Moments of a positive wave function for a linear rotor in an axial field

(a) A linear rotor has H = L² + V with V = −4 cos θ, in units of its rotational constant. E₀ is its lowest energy with L_z = 2. Enclose E₀ by the method of Handy and Bessis, with no trial state.
(b) As in (a), with V = −10 cos θ.

Bounds are rounded outwards (lower ones down, upper ones up). Gaps and percentages come from the rounded numbers as printed.

(a) Writing ψ = f(θ) sin²θ e^(2iϕ) turns H into −∇² + V on f, where ∇²f = f″ + 5f′ cot θ, with weight sin⁵θ, and V gains the constant 6. With c = cos θ ∈ [−1, 1] and the constant 6 included, V = 6 − 4c.

The lowest eigenfunction f is positive, so μₙ = (cⁿ, f) are moments of a positive measure; set μ₀ = 1. Moving H onto the test function gives Eμₙ = (Hcⁿ, f), which fixes each next moment.

Eμ₀ = 6μ₀ − 4μ₁ gives μ₁ = (6 − E)/4. As 1 − c ≥ 0, μ₀ − μ₁ ≥ 0, that is E ≥ 2. As c + 1 ≥ 0, μ₀ + μ₁ ≥ 0, that is E ≤ 10.

Eμ₁ = 12μ₁ − 4μ₂ gives μ₂ = (E² − 18E + 72)/16. As (c + 1)(1 − c) ≥ 0, μ₀ − μ₂ ≥ 0, that is −E² + 18E − 56 ≥ 0. Its real zeros are near 4.000 and 14.0. It is negative on [2, 3.9], so E₀ > 3.9. By Cauchy–Schwarz, μ₀μ₂ − μ₁² ≥ 0, that is E ≤ 6.

Eμ₂ = −2μ₀ + 20μ₂ − 4μ₃ gives μ₃ = (−E³ + 38E² − 432E + 1408)/64. By Cauchy–Schwarz with weight 1 − c, (μ₀ − μ₁)(μ₂ − μ₃) − (μ₁ − μ₂)² ≥ 0, that is −E³ + 17E² − 62E − 8 ≥ 0. Its real zeros are near −0.125, 5.53283 and 11.6. It is negative on [3.9, 5.532], so E₀ > 5.532. By Cauchy–Schwarz with weight 1 + c, (μ₀ + μ₁)(μ₂ + μ₃) − (μ₁ + μ₂)² ≥ 0, that is −E³ + 31E² − 314E + 968 ≥ 0. Its real zero is near 5.70340. It is negative on [5.704, 6], so E₀ < 5.704.

Eμ₃ = −6μ₁ + 30μ₃ − 4μ₄ gives μ₄ = (E⁴ − 68E³ + 1572E² − 14272E + 41664)/256. By Cauchy–Schwarz with weight 1 − c², (μ₀ − μ₂)(μ₂ − μ₄) − (μ₁ − μ₃)² ≥ 0, that is −5E⁵ + 280E⁴ − 5780E³ + 53296E² − 210368E + 273664 ≥ 0. Its real zeros are near 2.53, 5.61785 and 11.8. It is negative on [5.532, 5.617], so E₀ > 5.617. By Cauchy–Schwarz with weight c², μ₂μ₄ − μ₃² ≥ 0, that is −5E⁵ + 280E⁴ − 5908E³ + 59056E² − 280512E + 508672 ≥ 0. Its real zeros are near 5.633911, 6.65, 10.6, 12.3 and 20.8. It is negative on [5.634, 5.704], so E₀ < 5.634.

So 5.6170 ≤ E₀ ≤ 5.6340, a gap of 0.18% of the height above the bottom of the well (9.63). Numerically (uncertified) E₀ ≈ 5.62877. On the same scale the lower bounds 2.0000, 3.9000, 5.5320 and 5.6170 miss it by 38%, 18%, 1.0% and 0.12%, and the upper bounds 10.0000, 6.0000, 5.7040 and 5.6340 by 45%, 3.9%, 0.78% and 0.054%.

(b) With c = cos θ ∈ [−1, 1] and the constant 6 included, V = 6 − 10c.

Eμ₀ = 6μ₀ − 10μ₁ gives μ₁ = (6 − E)/10. As 1 − c ≥ 0, μ₀ − μ₁ ≥ 0, that is E ≥ −4. As c + 1 ≥ 0, μ₀ + μ₁ ≥ 0, that is E ≤ 16.

Eμ₁ = 12μ₁ − 10μ₂ gives μ₂ = (E² − 18E + 72)/100. As (c + 1)(1 − c) ≥ 0, μ₀ − μ₂ ≥ 0, that is −E² + 18E + 28 ≥ 0. Its real zeros are near −1.440 and 19.4. It is negative on [−4, −1.5], so E₀ > −1.5. By Cauchy–Schwarz, μ₀μ₂ − μ₁² ≥ 0, that is E ≤ 6.

Eμ₂ = −2μ₀ + 20μ₂ − 10μ₃ gives μ₃ = (−E³ + 38E² − 432E + 1240)/1000. By Cauchy–Schwarz with weight 1 − c, (μ₀ − μ₁)(μ₂ − μ₃) − (μ₁ − μ₂)² ≥ 0, that is −2E³ + 13E² + 170E − 556 ≥ 0. Its real zeros are near −8.14, 2.9126 and 11.7. It is negative on [−1.5, 2.91], so E₀ > 2.91. By Cauchy–Schwarz with weight 1 + c, (μ₀ + μ₁)(μ₂ + μ₃) − (μ₁ + μ₂)² ≥ 0, that is −2E³ + 83E² − 1090E + 3484 ≥ 0. Its real zero is near 4.6703. It is negative on [4.68, 6], so E₀ < 4.68.

Eμ₃ = −6μ₁ + 30μ₃ − 10μ₄ gives μ₄ = (E⁴ − 68E³ + 1572E² − 13600E + 33600)/10000. By Cauchy–Schwarz with weight 1 − c², (μ₀ − μ₂)(μ₂ − μ₄) − (μ₁ − μ₃)² ≥ 0, that is −E⁵ + 56E⁴ − 988E³ + 3872E² + 28016E − 114880 ≥ 0. Its real zeros are near −4.97, 3.6421 and 11.3. It is negative on [2.91, 3.64], so E₀ > 3.64. By Cauchy–Schwarz with weight c², μ₂μ₄ − μ₃² ≥ 0, that is −E⁵ + 56E⁴ − 1148E³ + 11072E² − 51264E + 88160 ≥ 0. Its real zeros are near 4.0204, 13.3 and 23.7. It is negative on [4.03, 4.68], so E₀ < 4.03.

So 3.64 ≤ E₀ ≤ 4.03, a gap of 2.8% of the height above the bottom of the well (13.9). Numerically (uncertified) E₀ ≈ 3.911. On the same scale the lower bounds −4.00, −1.50, 2.91 and 3.64 miss it by 57%, 39%, 7.2% and 1.9%, and the upper bounds 16.00, 6.00, 4.68 and 4.03 by 87%, 15%, 5.5% and 0.86%.